The Neumann gap of a polyomino of 22 squares

· · · A B C D
· E F G H I J
· K L M N · ·
O P Q R S · ·
T U V · · · ·

With ∂ψ/∂n = 0 on the boundary of these 22 unit squares, the continuum −∇² has λ₁ = 0. Bound λ₂. How good are the upper bounds from its area and moments?

Bounds are rounded outwards (lower ones down, upper ones up). Widths and ratios come from the printed bounds.

Let m be the mean of ψ on a square. Over adjacent pairs, Σ(m − m′)² ≤ ∫|∇ψ|², and the variance within the squares is at most ∫|∇ψ|²/π². Adding the variances between and within them gives 1/λ₂ ≤ 1/a + 1/π², where a is the gap of the squares' graph Laplacian.

Dropping BH, CI, DJ, EK, FL, HN, PQ, QR, RS, TU and UV leaves a tree. Join every pair of squares by its path. By Cauchy–Schwarz, 22/a is at most the largest total length of the paths through one link.

link | smaller side | sizes | each side's summed distances to it | total length
GM | ABCDEFGHIJ | 10, 12 | 19, 28 | 10×12 + 12×19 + 10×28 = 628
LM | KLOPQTUV | 8, 14 | 16, 33 | 8×14 + 14×16 + 8×33 = 600
KL | KOPTU | 5, 17 | 8, 50 | 5×17 + 17×8 + 5×50 = 471
KP | OPTU | 4, 18 | 4, 67 | 4×18 + 18×4 + 4×67 = 412
AG | ABCD | 4, 18 | 6, 49 | 4×18 + 18×6 + 4×49 = 376
AB | BCD | 3, 19 | 3, 67 | 3×19 + 19×3 + 3×67 = 315
GH | HIJ | 3, 19 | 3, 53 | 3×19 + 19×3 + 3×53 = 273
BC | CD | 2, 20 | 1, 86 | 2×20 + 20×1 + 2×86 = 232
OP | OT | 2, 20 | 1, 86 | 2×20 + 20×1 + 2×86 = 232
HI | IJ | 2, 20 | 1, 72 | 2×20 + 20×1 + 2×72 = 204
LQ | QV | 2, 20 | 1, 60 | 2×20 + 20×1 + 2×60 = 180
FG | EF | 2, 20 | 1, 56 | 2×20 + 20×1 + 2×56 = 172
MN | NS | 2, 20 | 1, 54 | 2×20 + 20×1 + 2×54 = 168
CD | D | 1, 21 | 0, 106 | 21 + 106 = 127
OT | T | 1, 21 | 0, 106 | 21 + 106 = 127
IJ | J | 1, 21 | 0, 92 | 21 + 92 = 113
PU | U | 1, 21 | 0, 88 | 21 + 88 = 109
QV | V | 1, 21 | 0, 80 | 21 + 80 = 101
EF | E | 1, 21 | 0, 76 | 21 + 76 = 97
NS | S | 1, 21 | 0, 74 | 21 + 74 = 95
MR | R | 1, 21 | 0, 56 | 21 + 56 = 77

So a ≥ 11/314 and λ₂ ≥ 0.0349. The full Laplacian has the diagonal (2, 3, 3, 2, 2, 3, 4, 4, 3, 2, 3, 4, 4, 3, 2, 4, 4, 3, 2, 2, 3, 2). With 0.16 taken off it, the pivots are 1.84, 2.30, 2.40, 1.42, 1.84, 2.30, 2.70, 2.68, 1.67, 6.8×10⁻⁶, −651, 15.3, 13.5, 8.35, 1.84, 2.75, 2.99, 2.33, 1.41, 1.17, 1.10, 0.011. Only K's is negative, so a > 0.16 and λ₂ ≥ 0.157. From above, try a bilinear ψ with these corner values:

  ·   ·   ·   9  12  17  22  24
  ·  −8  −5   4  10  16  22  24
  ·  −9  −7  −1   5  11  21  24
−19 −15 −11  −6   0   2   ·   ·
−19 −18 −15 −10  −2   0   ·   ·
−20 −19 −16 −15   ·   ·   ·   ·

Summed from A to V, ∫|∇ψ|² = (204 + 196 + 184 + 24 + 52 + 420 + 366 + 366 + 454 + 40 + 208 + 304 + 366 + 406 + 60 + 148 + 246 + 352 + 48 + 12 + 60 + 124)/6 = 2320/3, ∫ψ² = (2856 + 6904 + 13432 + 19056 + 1918 + 390 + 912 + 4152 + 11248 + 18652 + 4072 + 1558 + 192 + 928 + 11370 + 7906 + 4092 + 904 + 24 + 13002 + 10434 + 7114)/36 = 35279/9 and ∫ψ = 1/4. Without its mean, ψ gives λ₂ ≤ 0.198. On triangles of diameter h, Crouzeix–Raviart elements with Liu's correction, and conforming linear ones, give these lower and upper bounds:

h | edges | lower | upper | width/upper | time
1 | 144 | 0.170 | 0.197 | 14% | 10 ms
1/2 | 552 | 0.177 | 0.188 | 5.9% | 30 ms
1/4 | 2160 | 0.1802 | 0.1841 | 2.1% | 60 ms
1/8 | 8544 | 0.1813 | 0.1829 | 0.87% | 0.5 s (also bounding λ₃ to λ₆)

From the picture's lower left corner, the centroid is (73/22, 29/11), the variances of x and y are 4561/1452 and 667/363, and their covariance is 179/121. So 3x + 2y, less its mean, gives λ₂ ≤ 0.244, which is 1.3 times the table's 0.1829. The disc of equal area (Szegő–Weinberger) gives 1.8412²π/22 ≤ 0.485, or 2.7 times.